28 + 4 unequal charges on the sphere S³ with the Coulomb repulsion 1/r

32 classical particles lie on the unit sphere in ℝ⁴: 28 of kind A with charge q = 1 and 4 of kind B with charge q = 10. A pair at chord distance r has the energy qq′ times 1/r. Enclose the lowest total energy E₀.

Bounds are rounded outwards (lower ones down, upper ones up). Unless stated otherwise, gaps come from the printed bounds.

With t = x·y = 1 − r²/2, two unit charges have f(t) = 1/(2 − 2t)^(1/2). The zonal polynomials of S³ are P₁ = t, P₂ = (4t² − 1)/3, P₃ = 2t³ − t, P₄ = (16t⁴ − 12t² + 1)/5, … By the addition theorem, Σ_ij z_i z_j P_k(t_ij) ≥ 0 for any weights z.

First take z = q. Then any h = Σ c_k P_k ≤ f with c₁, c₂, … ≥ 0 gives E₀ ≥ [4624c₀ − 428h(1)]/2, as Σq = 68 and Σq² = 428. That is the Delsarte–Yudin problem for M = 1156/107 ≈ 10.804 equal particles. If their low multipoles vanished, a particle's partners would have Σ t^j = M⟨t^j⟩ − 1, with the uniform average ⟨t^j⟩, that is −1, 1.7009, −1, 0.3505, … The best h of degree m touches f at the nodes t of their Gauss or Radau rule, with weights w, and proves 214 Σ w f. The table uses the unrounded t and w.
m | t (w) | f(t) | lower bound
1 | −0.102 (9.8) | 0.6736 | 1413
2 | −1 (1.65), 0.080 (8.15) | 0.5000, 0.7371 | 1462.6
3 | −0.692 (3.13), 0.175 (6.67) | 0.5437, 0.7783 | 1475.7

A single h touches f at the same t for all pairs, whatever their charges. Instead give pairs of the kinds a and b their own h_ab = c_ab + Σ G_k[a, b] P_k ≤ f. If the matrices G_k are positive semidefinite, each multipole term T_k = ½ Σ_ij q_i q_j G_k[a_i, a_j] P_k(t_ij) is nonnegative, and E is a constant plus Σ_pairs qq′(f − h_ab) + Σ T_k. A certificate of degree 4, checked in interval arithmetic, is
h_AA = 0.8027 + 0.5458 P₁ + 0.3913 P₂ + 0.2579 P₃ + 0.1096 P₄
h_AB = 0.77724 + 0.4366 P₁ + 0.2189 P₂ + 0.0704 P₃ + 0.0018 P₄
h_BB = 0.74599 + 0.3493 P₁ + 0.1225 P₂ + 0.0193 P₃ + 0.0001 P₄
The G_k pass an exact positivity test, with determinants 2.8×10⁻⁵, 1.7×10⁻⁵, 2.1×10⁻⁵, 7.7×10⁻⁶. The constant is qq′c_ab for each pair, less ½q² Σ_k G_k[a, a] for each particle:
E₀ ≥ 378 × 0.8027 + 1120 × 0.77724 + 600 × 0.74599 − 14 × 1.3046 − 200 × 0.4912 = 1505.019.

Semidefinite programs give the best certificates. The middle columns are the dual optimum's nearest shell with at least 0.05 partners, as t (partners), and are uncertified.
degree | A around A | A around B | B around B | lower bound | seconds
1 | 0.06 (27) | −0.08 (28) | −0.241 (3) | 1418.4 | 0.1
2 | 0.33 (22.94) | 0.107 (21.86) | −0.18 (3) | 1473.3 | 0.1
4 | 0.633 (11.14) | 0.221 (19.32) | −0.192 (2.72) | 1505.16 | 0.2
5 | 0.683 (8.67) | 0.278 (16.73) | −0.178 (2.6) | 1510.52 | 0.3
7 | 0.722 (6.72) | 0.315 (14.59) | −0.177 (2.66) | 1513.231 | 0.3
12 | 0.721 (6.52) | 0.321 (14.86) | −0.168 (2.38) | 1513.354 | 0.6
20 | 0.721 (6.52) | 0.321 (14.86) | −0.168 (2.38) | 1513.354 | 1.1

The best of 800 numerical descents has its nearest pairs in these ranges (up to four in a row).
pairs | t (partners) | energy of all such pairs
A around A | 0.8 to 0.69 (5.57), 0.58 (0.14), 0.39 to 0.26 (6), 0.12 to 0.07 (1) | 308.187
A around B | 0.37 to 0.3 (11), 0.22 to 0.19 (6), −0.19 (2), −0.36 to −0.37 (6) | 834.386
B around B | −0.16 (2), −0.67 (1) | 371.557
So 1513.354 ≤ E₀ ≤ 1514.130. Relative to the correlation energy (the 266.7 saved over random positions), the gap is 14% with a single h of degree 3, and with matrices 36% at degree 1, 15% at 2, 3.4% at 4, 1.4% at 5, 0.34% at 7, 0.29% at 12 and 0.29% at 20.

From unrounded values, the last gap comes from f − h on AB pairs (33%), f − h on AA pairs (23%), T₆ (18%), T₈ (8%) and other terms, each no larger (18% in all). In the degree-20 certificate, the top eigenvectors of G₁, G₂, …, times the charges, weight a B 7.64, 4.99, 2.14, −0.27, −1.69, −1.68, −0.16 times as much as an A, against the charge ratio 10.